Is the CCSD density matrix that of any state? Acrylamide (C₃H₅NO) with C3–O at 2.1 Å, (10e, 9o)

The model geometry is planar Cs, with these bond lengths in Å: C1–C2 1.32; C2–C3 1.49; C3–N 1.36; C3–O 1.21; C1–H1 1.08; C1–H2 1.08; C2–H3 1.08; N–H4 1.01; N–H5 1.00. Angles: C3–C2–C1 121°, N–C3–C2 114°, O–C3–C2 124°, H3–C2–C1 122°, H1–C1–C2 120°, H2–C1–C2 123°, H4–N–C3 119°, H5–N–C3 123°. Dihedrals: N–C3–C2–C1 180°, C3–C2–C1–H1 0°, H4–N–C3–C2 180°. From there C3–O is set to 2.1 Å, the pieces moving rigidly. H is the Coulomb Hamiltonian of 10 electrons in the 9 natural orbitals of a ¹A′ CASSCF/6-31G solution, with 14 inner orbitals (14 a′) kept full. This finite model is defined by its integrals in double precision, and its lower bounds say nothing about the continuum.

Orbitals (Cs labels; main atomic weights):
1 (a″): π(C3–N); N 2p 83%, C3 2p 16%
2 (a′): σ(C2–C3); C2 2p 37%, C3 2p 29%, C3 2s 21%
3 (a″): π(C1–C2); C2 2p 51%, C1 2p 41%
4 (a′): σ(C3–O); O 2p 46%, C3 2p 37%
5 (a″): π(C3–O); O 2p 76%, C3 2p 17%
6 (a″): π*(C3–N, C3–O); C3 2p 46%, O 2p 23%
7 (a′): σ*(C3–O); O 2p 54%, C3 2p 28%
8 (a″): π*(C–C); C2 2p 47%, C1 2p 37%
9 (a′): σ*(C2–C3); C3 2p 33%, C2 2p 31%, C2 2s 18%

The determinant Φ with occupations |222220000⟩ lies at −245.4230 hartree. E is H's lowest singlet eigenvalue, in millihartree (mEh) from there, and −E will be called the correlation energy. Which positivity conditions do the CCSD moments break, and does that take the CCSD energy below E?

Energy bounds are rounded outwards (lower ones down, upper ones up), and the Hartree–Fock, MP2, CCSD and CCSD(T) energies towards E. The bounds' gaps, and the percentages that follow, come from the printed numbers.

⟨H⟩ is linear in the one- and two-electron density matrices (the moments), so its minimum under conditions that every state obeys is a lower bound, here certified in interval arithmetic. The minimizing moments are called the optimum. With annihilators a, occupations n = a†a and their total N, ⟨B†B⟩ ≥ 0 for any linear combination B of monomials aa (D), a†a† (Q) or a†a (G). For aaa (T1) or a†aa (T2), the three-electron terms cancel in ⟨B†B + BB†⟩ ≥ 0. The moments are spin-invariant, and obey the sum rules ⟨X(N − 10)⟩ = ⟨XS_z⟩ = 0 for X = 1 or a†a.

Full CI (2,676 ¹A′ functions) gives a state Ψ with the leading weights |222220000⟩ 0.729, |222111100⟩ 0.069, |222202000⟩ 0.051, |222020200⟩ 0.042, |220220020⟩ 0.016, |222002200⟩ 0.014. Ψ proves E ≤ −231.51 and is numerically exact, so a lower bound's gap to that is its own slack. MP2, CCSD (iterated from the CISD amplitudes) and CCSD(T) are floating-point values for the same H, on the restricted Hartree–Fock solution that Φ relaxes to. Its HOMO–LUMO gap is 0.50 hartree. In mEh from Φ, it lies at −90.12, MP2 at −152.11, CCSD at −220.81 and CCSD(T) at −227.02. Counted from Hartree–Fock, as is usual, the correlation energy would be only 141.39 mEh, and the shares of −E below would be 1.6 times as large.

The CCSD moments are symmetrized matrix elements between its left (Λ) and right states. They obey the sum rules and give its energy, but since the two states differ, squares need not be positive. Like the optima, they are uncertified. In this selection, n with no arrow counts both spins, and S is an orbital's spin.
rounded mean of | Ψ | CCSD | DQG+T1+T2 | DQG
n₁ | 1.993 | 1.992 | 1.992 | 1.987
n₂ | 1.978 | 1.980 | 1.975 | 1.968
n₃ | 1.912 | 1.917 | 1.908 | 1.901
n₄ | 1.773 | 1.830 | 1.750 | 1.751
n₅ | 1.729 | 1.842 | 1.705 | 1.681
n₆ | 0.280 | 0.159 | 0.303 | 0.309
n₇ | 0.237 | 0.189 | 0.264 | 0.286
n₈ | 0.078 | 0.071 | 0.081 | 0.087
n₉ | 0.021 | 0.019 | 0.022 | 0.030
a†₆↑a†₆↓a₅↓a₅↑ | −0.226 | −0.118 | −0.221 | −0.220
a†₇↑a†₇↓a₄↓a₄↑ | −0.219 | −0.152 | −0.232 | −0.254
a†₈↑a†₈↓a₃↓a₃↑ | −0.143 | −0.141 | −0.142 | −0.159
S₄·S₅ | −0.048 | −0.054 | −0.048 | −0.063
S₆·S₇ | −0.047 | −0.053 | −0.047 | −0.059

An eigenvalue is the least value of a condition's mean square over B with coefficients of norm 1. For the CCSD moments:
condition | eigenvalue | its operator B
D | −0.011 | 0.92 a₆↓a₆↑ − 0.18 a₈↓a₆↑ + 0.18 a₈↑a₆↓ − 0.16 a₆↓a₅↑ + 0.16 a₆↑a₅↓ + …
Q | −0.011 | 0.93 a†₅↑a†₅↓ + 0.17 a†₅↑a†₆↓ − 0.17 a†₅↓a†₆↑ + 0.13 a†₆↑a†₆↓ + 0.13 a†₇↑a†₇↓ + …
G | −0.019 | 0.53 a†₅↑a₆↑ + 0.53 a†₅↓a₆↓ − 0.39 a†₄↑a₇↑ − 0.39 a†₄↓a₇↓ − 0.12 a†₅↑a₈↑ + …
T1 | −0.012 | 0.72 a₆↓a₆↑a₄↑ + 0.45 a₇↑a₆↑a₅↓ − 0.35 a₇↑a₆↓a₅↑ − 0.18 a₆↓a₅↑a₄↑ + 0.13 a₈↑a₆↓a₄↑ + …
T2 | −0.035 | 0.36 a†₅↑a₆↑a₄↑ + 0.36 a†₅↓a₆↓a₄↑ + 0.30 n₆↓a₇↑ + 0.30 a†₆↓a₇↑a₅↓ − 0.29 n₇↑a₄↑ + …

CCSD violates D, for example on orbitals 4 [σ(C3–O)], 5 [π(C3–O)], 6 [π*(C3–N, C3–O)] and 7 [σ*(C3–O)]. Take B₁ = a₇↑a₅↑, B₂ = a₆↑a₄↑ and B₃ = a₇↑a₆↑.
rounded mean of | Ψ | CCSD
B₁†B₁ = n₅↑n₇↑ | 0.0743 | 0.0623
B₂†B₂ = n₄↑n₆↑ | 0.0997 | 0.0575
B₃†B₃ = n₆↑n₇↑ | 0.0290 | 0.0114
B₁†B₂ = a†₅↑a†₇↑a₆↑a₄↑ | −0.0646 | −0.0545
B₁†B₃ = n₇↑a†₅↑a₆↑ | 0.0081 | 0.0091
B₂†B₃ = −n₆↑a†₄↑a₇↑ | −0.0020 | 0.0071
For B = B₁ + B₂ − B₃, the last column gives ⟨B†B⟩ = 0.0623 + 0.0575 + 0.0114 − 2×0.0545 − 2×0.0091 − 2×0.0071 = −0.0102, against 0.0616 in Ψ.

CCSD violates Q, for example on orbitals 4 [σ(C3–O)], 5 [π(C3–O)], 6 [π*(C3–N, C3–O)] and 7 [σ*(C3–O)]. Take B₁ = a†₄↑a†₆↑, B₂ = a†₅↑a†₇↑ and B₃ = a†₄↑a†₅↑.
rounded mean of | Ψ | CCSD
B₁†B₁ = (1−n₄↑)(1−n₆↑) = 1 − n₄↑ − n₆↑ + n₄↑n₆↑ | 0.0736 | 0.0626
B₂†B₂ = (1−n₅↑)(1−n₇↑) = 1 − n₅↑ − n₇↑ + n₅↑n₇↑ | 0.0917 | 0.0468
B₃†B₃ = (1−n₄↑)(1−n₅↑) = 1 − n₄↑ − n₅↑ + n₄↑n₅↑ | 0.0278 | 0.0112
B₁†B₂ = a₆↑a₄↑a†₅↑a†₇↑ = a†₅↑a†₇↑a₆↑a₄↑ | −0.0646 | −0.0545
B₁†B₃ = −(1 − n₄↑)a†₅↑a₆↑ | −0.0084 | −0.0093
B₂†B₃ = (1 − n₅↑)a†₄↑a₇↑ | 0.0022 | −0.0044
For B = B₁ + B₂ + B₃, the last column gives ⟨B†B⟩ = 0.0626 + 0.0468 + 0.0112 − 2×0.0545 − 2×0.0093 − 2×0.0044 = −0.0158, against 0.0515 in Ψ.

CCSD violates G, for example on orbitals 4 [σ(C3–O)], 5 [π(C3–O)], 6 [π*(C3–N, C3–O)] and 7 [σ*(C3–O)]. Take B₁ = a†₆↑a₅↓, B₂ = a†₇↑a₄↓ and B₃ = a†₅↑a₆↓.
rounded mean of | Ψ | CCSD
B₁†B₁ = n₅↓(1−n₆↑) = n₅↓ − n₅↓n₆↑ | 0.8211 | 0.8615
B₂†B₂ = n₄↓(1−n₇↑) = n₄↓ − n₄↓n₇↑ | 0.8451 | 0.8566
B₃†B₃ = (1−n₅↑)n₆↓ = n₆↓ − n₅↑n₆↓ | 0.0966 | 0.0200
B₁†B₂ = a†₅↓a₆↑a†₇↑a₄↓ = −a†₅↓a†₇↑a₆↑a₄↓ | 0.0456 | 0.0239
B₁†B₃ = a†₅↓a₆↑a†₅↑a₆↓ = −a†₅↑a†₅↓a₆↓a₆↑ | 0.2260 | 0.1182
B₂†B₃ = a†₄↓a₇↑a†₅↑a₆↓ = −a†₄↓a†₅↑a₇↑a₆↓ | 0.1015 | 0.0889
For B = B₁ + B₂ − 7B₃, the last column gives ⟨B†B⟩ = 0.8615 + 0.8566 + 49×0.0200 + 2×0.0239 − 14×0.1182 − 14×0.0889 = −0.1535, against 1.9058 in Ψ.

CCSD violates T1, for example on orbitals 4 [σ(C3–O)], 5 [π(C3–O)], 6 [π*(C3–N, C3–O)] and 7 [σ*(C3–O)]. Take B₁ = a₇↓a₇↑a₅↑ and B₂ = a₇↑a₆↑a₄↓ (braces are anticommutators).
rounded mean of | Ψ | CCSD
{B₁†, B₁} = n₅↑n₇↑n₇↓ + (1−n₅↑)(1−n₇↑)(1−n₇↓) = 1 − n₅↑ − n₇↑ − n₇↓ + n₅↑n₇↑ + n₅↑n₇↓ + n₇↑n₇↓ | 0.1086 | 0.0353
{B₂†, B₂} = n₄↓n₆↑n₇↑ + (1−n₄↓)(1−n₆↑)(1−n₇↑) | 0.0149 | 0.0195
{B₁†, B₂} = −[n₇↑ + (1−n₇↑)]a†₅↑a†₇↓a₆↑a₄↓ = −a†₅↑a†₇↓a₆↑a₄↓ | 0.0190 | 0.0305
In the last column the cross term's size exceeds the Cauchy–Schwarz limit √(0.0353×0.0195) = 0.0262. For B = B₁ − B₂, ⟨B†B + BB†⟩ = 0.0353 + 0.0195 − 2×0.0305 = −0.0062, against 0.0855 in Ψ.

CCSD violates T2, for example on orbitals 4 [σ(C3–O)], 5 [π(C3–O)], 6 [π*(C3–N, C3–O)] and 7 [σ*(C3–O)]. Take B₁ = a†₄↓a₇↑a₅↑ and B₂ = a†₇↓a₇↑a₆↑.
rounded mean of | Ψ | CCSD
{B₁†, B₁} = (1−n₄↓)n₅↑n₇↑ + n₄↓(1−n₅↑)(1−n₇↑) = n₄↓ − n₄↓n₅↑ − n₄↓n₇↑ + n₅↑n₇↑ | 0.1090 | 0.0353
{B₂†, B₂} = n₆↑n₇↑(1−n₇↓) + (1−n₆↑)(1−n₇↑)n₇↓ | 0.0154 | 0.0195
{B₁†, B₂} = [n₇↑ + (1−n₇↑)]a†₅↑a†₇↓a₆↑a₄↓ = a†₅↑a†₇↓a₆↑a₄↓ | −0.0190 | −0.0305
In the last column the cross term's size exceeds the Cauchy–Schwarz limit √(0.0353×0.0195) = 0.0262. For B = B₁ + B₂, ⟨B†B + BB†⟩ = 0.0353 + 0.0195 − 2×0.0305 = −0.0062, against 0.0864 in Ψ.

The lower bounds L are:
conditions | L | gap over −E | seconds
DQ | −1805.00 | 680% | 1.1
DQG | −264.83 | 14% | 1.3
DQG+T1 | −248.08 | 7.2% | 3.4
DQG+T1+T2 | −238.08 | 2.8% | 29
Each comes with an identity ⟨H⟩ − L = a sum of squares, which holds for any moments that obey the sum rules. Split by condition, the certificates found give, in mEh:
certificate | moments | D | Q | G | T1 | T2 | rounding | ⟨H⟩ − L
DQ | Ψ | 141.55 | 1431.93 | – | – | – | 0.01 | 1573.49
DQ | CCSD | 142.05 | 1442.15 | – | – | – | −0.01 | 1584.19
DQG | Ψ | 2.34 | 4.90 | 26.08 | – | – | 0.00 | 33.32
DQG | CCSD | 2.42 | 6.83 | 34.78 | – | – | −0.01 | 44.02
DQG+T1 | Ψ | 0.25 | 1.11 | 8.78 | 6.43 | – | 0.00 | 16.57
DQG+T1 | CCSD | 0.38 | 1.73 | 17.29 | 7.87 | – | 0.00 | 27.27
DQG+T1+T2 | Ψ | 0.02 | 0.16 | 2.87 | 0.19 | 3.31 | 0.02 | 6.57
DQG+T1+T2 | CCSD | 0.11 | 0.78 | 7.25 | 0.35 | 8.78 | 0.00 | 17.27

CCSD is at least 10.70 mEh above E (about 4.6% of −E), although no state has its moments. CCSD(T) is at least 4.49 mEh above E (about 1.9% of −E). MP2 is at least 79.40 mEh above E (about 34% of −E).